Which excitation classes a density-matrix bound needs: PO₂⁻, (8e, 7o)

The model geometry is C2v, with these bond lengths in Å: each P–O 1.52. Angle: O1–P–O2 118°. H is the Coulomb Hamiltonian of 8 electrons in the 7 natural orbitals of a ¹A₁ CASSCF/cc-pVTZ solution, with 12 inner orbitals (7 a₁, 1 b₁, 4 b₂) kept full. This finite model is defined by its integrals in double precision, and its lower bounds say nothing about the continuum.

Orbitals (C2v labels; main atomic weights; outer means beyond the valence shells):
1 (b₁): π(P–O); O 2p 63%, P 3p 36%
2 (a₁): σ(P–O); O 2p 64%, P 3p 28%
3 (b₂): σ(P–O); O 2p 87%
4 (a₂): nonbonding π; O 2p 97%
5 (b₁): π*(P–O); P 3p 57%, O 2p 34%
6 (a₁): σ*(P–O); P 3p 38%, O 2p 24%, non-valence 12%
7 (b₂): outer

The determinant Φ with occupations |2222000⟩ lies at −490.5996 hartree. E is H's lowest singlet eigenvalue, in millihartree (mEh) from there, and −E will be called the correlation energy. If operators are sorted by whether each index is filled or empty in Φ, which classes tighten the lower bound?

Energy bounds are rounded outwards (lower ones down, upper ones up). The gaps and percentages that follow come from the printed numbers.

⟨H⟩ is linear in the one- and two-electron density matrices (the moments), so its minimum under conditions that every state obeys is a lower bound, here certified in interval arithmetic. The minimizing moments are called the optimum. With annihilators a, occupations n = a†a and their total N, ⟨B†B⟩ ≥ 0 for any linear combination B of monomials aa (D), a†a† (Q) or a†a (G). For aaa (T1) or a†aa (T2), the three-electron terms cancel in ⟨B†B + BB†⟩ ≥ 0. The moments are spin-invariant, and obey the sum rules ⟨X(N − 8)⟩ = ⟨XS_z⟩ = 0 for X = 1 or a†a.

Full CI (136 ¹A₁ functions) gives a state Ψ with the leading weights |2222000⟩ 0.951, |2211110⟩ 0.012, |2220200⟩ 0.011, |1122110⟩ 0.0044, |2112011⟩ 0.0043, |0222200⟩ 0.0037 and occupations 1.984, 1.983, 1.971, 1.962, 0.053, 0.035, 0.012. Ψ proves E ≤ −90.865 and is numerically exact, so a lower bound's gap to that is its own slack. DQG gives E ≥ −96.55 in 0.1 s, a gap of 5.685 mEh, or 6.3% of the correlation energy.

Write o for an annihilator on the filled orbitals 1, 2, 3 and 4, and v for one on the empty 5, 6 and 7. The column Φ has ⟨B†B⟩, or ⟨B†B + BB†⟩, in Φ for a monomial B on distinct spin orbitals. Moments are uncertified. Barring one class of monomials from the B of DQG gives:
class | monomials | Φ | E ≥ without it | factor on the gap
oo (D) | C(8,2) = 28 | 1 | −97.66 | ×1.20
ov (D) | 8×6 = 48 | 0 | −96.73 | ×1.03
vv (D) | C(6,2) = 15 | 0 | −97.66 | ×1.20
o†o† (Q) | C(8,2) = 28 | 0 | −103.41 | ×2.21
o†v† (Q) | 8×6 = 48 | 0 | −100.30 | ×1.66
v†v† (Q) | C(6,2) = 15 | 1 | −102.90 | ×2.12
o†o (G) | 8×8 = 64 | 0 | −161.0 | ×12.3
o†v (G) | 8×6 = 48 | 0 | −306 | ×37.8
v†o (G) | 6×8 = 48 | 1 | −289.0 | ×34.9
v†v (G) | 6×6 = 36 | 0 | −163.0 | ×12.7

Without vv, the optimum violates D, for example on orbitals 2, 3 [σ(P–O)] and 7 [outer]. Take B₁ = a₂↓a₂↑, B₂ = a₃↓a₃↑ and B₃ = a₇↓a₇↑.
rounded mean of | Ψ | optimum
B₁†B₁ = n₂↑n₂↓ | 0.98574 | 0.98801
B₂†B₂ = n₃↑n₃↓ | 0.97550 | 0.97815
B₃†B₃ = n₇↑n₇↓ | 0.00122 | 0.00337
B₁†B₂ = a†₂↑a†₂↓a₃↓a₃↑ | 0.00363 | 0.00536
B₁†B₃ = a†₂↑a†₂↓a₇↓a₇↑ | −0.01988 | −0.04225
B₂†B₃ = a†₃↑a†₃↓a₇↓a₇↑ | −0.02711 | −0.04414
For B = B₁ + B₂ + 19B₃, the last column gives ⟨B†B⟩ = 0.98801 + 0.97815 + 361×0.00337 + 2×0.00536 − 38×0.04225 − 38×0.04414 = −0.08937, against 0.62330 in Ψ.

Without o†o†, the optimum violates Q, for example on orbitals 1 [π(P–O)], 4 [nonbonding π] and 5 [π*(P–O)]. Take B₁ = a†₅↑a†₅↓, B₂ = a†₄↑a†₄↓ and B₃ = a†₁↑a†₁↓.
rounded mean of | Ψ | optimum
B₁†B₁ = (1−n₅↑)(1−n₅↓) = 1 − n₅↑ − n₅↓ + n₅↑n₅↓ | 0.963 | 0.953
B₂†B₂ = (1−n₄↑)(1−n₄↓) = 1 − n₄↑ − n₄↓ + n₄↑n₄↓ | 0.011 | 0.019
B₃†B₃ = (1−n₁↑)(1−n₁↓) = 1 − n₁↑ − n₁↓ + n₁↑n₁↓ | 0.004 | 0.012
B₁†B₂ = a₅↓a₅↑a†₄↑a†₄↓ = a†₄↑a†₄↓a₅↓a₅↑ | −0.103 | −0.134
B₁†B₃ = a₅↓a₅↑a†₁↑a†₁↓ = a†₁↑a†₁↓a₅↓a₅↑ | −0.060 | −0.105
B₂†B₃ = a₄↓a₄↑a†₁↑a†₁↓ = a†₁↑a†₁↓a₄↓a₄↑ | 0.007 | −0.017
For B = B₁ + 3B₂ + 3B₃, the last column gives ⟨B†B⟩ = 0.953 + 9×0.019 + 9×0.012 − 6×0.134 − 6×0.105 − 18×0.017 = −0.508, against 0.246 in Ψ.

Without o†v, the optimum violates G, for example on orbitals 3 [σ(P–O)], 4 [nonbonding π], 5 [π*(P–O)] and 6 [σ*(P–O)]. Take B₁ = a†₅↓a₄↓, B₂ = a†₄↑a₅↑ and B₃ = a†₃↑a₆↑.
rounded mean of | Ψ | optimum
B₁†B₁ = n₄↓(1−n₅↓) = n₄↓ − n₄↓n₅↓ | 0.973 | 0.894
B₂†B₂ = (1−n₄↑)n₅↑ = n₅↑ − n₄↑n₅↑ | 0.018 | 0.072
B₃†B₃ = (1−n₃↑)n₆↑ = n₆↑ − n₃↑n₆↑ | 0.011 | 0.064
B₁†B₂ = a†₄↓a₅↓a†₄↑a₅↑ = a†₄↑a†₄↓a₅↓a₅↑ | −0.103 | −0.245
B₁†B₃ = a†₄↓a₅↓a†₃↑a₆↑ = −a†₃↑a†₄↓a₆↑a₅↓ | −0.059 | −0.227
B₂†B₃ = a†₅↑a₄↑a†₃↑a₆↑ = −a†₃↑a†₅↑a₆↑a₄↑ | 0.011 | −0.001
For B = B₁ + 2B₂ + 2B₃, the last column gives ⟨B†B⟩ = 0.894 + 4×0.072 + 4×0.064 − 4×0.245 − 4×0.227 − 8×0.001 = −0.458, against 0.529 in Ψ.

Now add one three-index class to DQG. An eigenvalue is the least value of a condition's mean square over B with coefficients of norm 1, here at the DQG optimum (– if above −10⁻⁵).
class | monomials | Φ | eigenvalue | E ≥ | gap closed
ooo (T1) | C(8,3) = 56 | 1 | – | −96.55 | 0%
oov (T1) | C(8,2)×6 = 168 | 0 | −0.0026 | −95.56 | 17%
ovv (T1) | 8×C(6,2) = 120 | 0 | −0.0020 | −95.91 | 11%
vvv (T1) | C(6,3) = 20 | 1 | – | −96.55 | 0%
o†oo (T2) | 8×C(8,2) = 224 | 0 | – | −96.55 | 0%
o†ov (T2) | 8×8×6 = 384 | 0 | −0.0031 | −95.19 | 24%
o†vv (T2) | 8×C(6,2) = 120 | 1 | – | −96.55 | 0%
v†oo (T2) | 6×C(8,2) = 168 | 1 | – | −96.55 | 0%
v†ov (T2) | 6×8×6 = 288 | 0 | −0.0022 | −95.80 | 13%
v†vv (T2) | 6×C(6,2) = 90 | 0 | – | −96.55 | 0%

Within o†ov, the DQG optimum violates T2, for example on orbitals 1 [π(P–O)], 3 [σ(P–O)], 4 [nonbonding π], 5 [π*(P–O)], 6 [σ*(P–O)] and 7 [outer]. Take B₁ = a†₄↓a₅↑a₃↓, B₂ = a†₄↓a₇↓a₁↑ and B₃ = a†₄↓a₆↓a₄↑ (braces are anticommutators).
rounded mean of | Ψ | DQG
{B₁†, B₁} = n₃↓(1−n₄↓)n₅↑ + (1−n₃↓)n₄↓(1−n₅↑) = n₄↓ − n₃↓n₄↓ + n₃↓n₅↑ − n₄↓n₅↑ | 0.0187 | 0.0213
{B₂†, B₂} = n₁↑(1−n₄↓)n₇↓ + (1−n₁↑)n₄↓(1−n₇↓) | 0.0071 | 0.0071
{B₃†, B₃} = n₄↑(1−n₄↓)n₆↓ + (1−n₄↑)n₄↓(1−n₆↓) | 0.0064 | 0.0035
{B₁†, B₂} = [(1−n₄↓) + n₄↓]a†₃↓a†₅↑a₇↓a₁↑ = a†₃↓a†₅↑a₇↓a₁↑ | −0.0030 | −0.0038
{B₁†, B₃} = [(1−n₄↓) + n₄↓]a†₃↓a†₅↑a₆↓a₄↑ = a†₃↓a†₅↑a₆↓a₄↑ | −0.0085 | −0.0091
{B₂†, B₃} = [(1−n₄↓) + n₄↓]a†₁↑a†₇↓a₆↓a₄↑ = a†₁↑a†₇↓a₆↓a₄↑ | −0.0010 | −0.0014
For B = B₁ + B₂ + 2B₃, the last column gives ⟨B†B + BB†⟩ = 0.0213 + 0.0071 + 4×0.0035 − 2×0.0038 − 4×0.0091 − 4×0.0014 = −0.0072, against 0.0074 in Ψ. Alone, this 3×3 block gives E ≥ −96.48, closing 1.2% of the gap.

Two classes in the same B also bring their cross terms. The best six of the 21 pairs within T1 or T2:
pair | their separate shares | E ≥ | gap closed
o†ov with v†vv | 24% and 0% | −94.27 | 40%
o†ov with v†oo | 24% and 0% | −94.36 | 39%
o†ov with v†ov | 24% and 13% | −94.43 | 37%
o†oo with v†ov | 0% and 13% | −94.47 | 37%
oov with ovv | 17% and 11% | −94.52 | 36%
o†oo with o†ov | 0% and 24% | −94.66 | 33%

Across o†ov and v†vv, the DQG optimum violates T2, for example on orbitals 4 [nonbonding π], 5 [π*(P–O)] and 6 [σ*(P–O)]. Take B₁ = a†₆↓a₆↑a₅↑ and B₂ = a†₄↓a₅↑a₄↑.
rounded mean of | Ψ | DQG
{B₁†, B₁} = n₅↑n₆↑(1−n₆↓) + (1−n₅↑)(1−n₆↑)n₆↓ = n₆↓ + n₅↑n₆↑ − n₅↑n₆↓ − n₆↑n₆↓ | 0.0087 | 0.0065
{B₂†, B₂} = n₄↑(1−n₄↓)n₅↑ + (1−n₄↑)n₄↓(1−n₅↑) | 0.0008 | −0.0001
{B₁†, B₂} = −[n₅↑ + (1−n₅↑)]a†₄↓a†₆↑a₆↓a₄↑ = −a†₄↓a†₆↑a₆↓a₄↑ | −0.0010 | −0.0026
The last column's −0.0001 for B₂ is already impossible, and the cross term makes it worse. For B = B₁ + 2B₂, ⟨B†B + BB†⟩ = 0.0065 − 4×0.0001 − 4×0.0026 = −0.0043, against 0.0079 in Ψ. Alone, this 2×2 block gives E ≥ −96.52, closing 0.5% of the gap.

Across o†ov and v†oo, the DQG optimum violates T2, for example on orbitals 1 [π(P–O)], 4 [nonbonding π] and 5 [π*(P–O)]. Take B₁ = a†₅↓a₄↑a₁↑, B₂ = a†₄↓a₅↑a₁↑ and B₃ = a†₁↓a₅↑a₄↑.
rounded mean of | Ψ | DQG
{B₁†, B₁} = n₁↑n₄↑(1−n₅↓) + (1−n₁↑)(1−n₄↑)n₅↓ = n₅↓ + n₁↑n₄↑ − n₁↑n₅↓ − n₄↑n₅↓ | 0.9630 | 0.9635
{B₂†, B₂} = n₁↑(1−n₄↓)n₅↑ + (1−n₁↑)n₄↓(1−n₅↑) | 0.0118 | 0.0136
{B₃†, B₃} = (1−n₁↓)n₄↑n₅↑ + n₁↓(1−n₄↑)(1−n₅↑) | 0.0043 | 0.0065
{B₁†, B₂} = −[n₁↑ + (1−n₁↑)]a†₄↑a†₄↓a₅↓a₅↑ = −a†₄↑a†₄↓a₅↓a₅↑ | 0.1033 | 0.1133
{B₁†, B₃} = [n₄↑ + (1−n₄↑)]a†₁↑a†₁↓a₅↓a₅↑ = a†₁↑a†₁↓a₅↓a₅↑ | −0.0605 | −0.0753
{B₂†, B₃} = −[n₅↑ + (1−n₅↑)]a†₁↑a†₁↓a₄↓a₄↑ = −a†₁↑a†₁↓a₄↓a₄↑ | −0.0065 | −0.0073
For B = B₁ − 5B₂ + 4B₃, the last column gives ⟨B†B + BB†⟩ = 0.9635 + 25×0.0136 + 16×0.0065 − 10×0.1133 − 8×0.0753 + 40×0.0073 = −0.0359, against 0.0698 in Ψ. Alone, this 3×3 block gives E ≥ −96.48, closing 1.2% of the gap.

From the best pair, classes are added according to the eigenvalue that they expose at the last optimum.
added | eigenvalue | spin-adapted operators | E ≥ | gap over −E | DQG gap closed | seconds
o†ov, v†vv | −0.0035 | 180 | −94.27 | 3.7% | 40% | 0.1
v†oo | −0.0014 | 246 | −93.32 | 2.7% | 57% | 0.2
v†ov | −0.0010 | 354 | −92.557 | 1.9% | 70% | 0.3
o†oo | −0.00048 | 442 | −91.599 | 0.81% | 87% | 0.5
o†vv | −0.00018 | 490 | −91.179 | 0.35% | 94% | 0.5
ooo, oov, ovv, vvv | not calculated | 637 | −91.179 | 0.35% | 94% | 0.9

With 28% of the operators, o†ov and v†vv bring 42% of what all of T1 and T2 bring.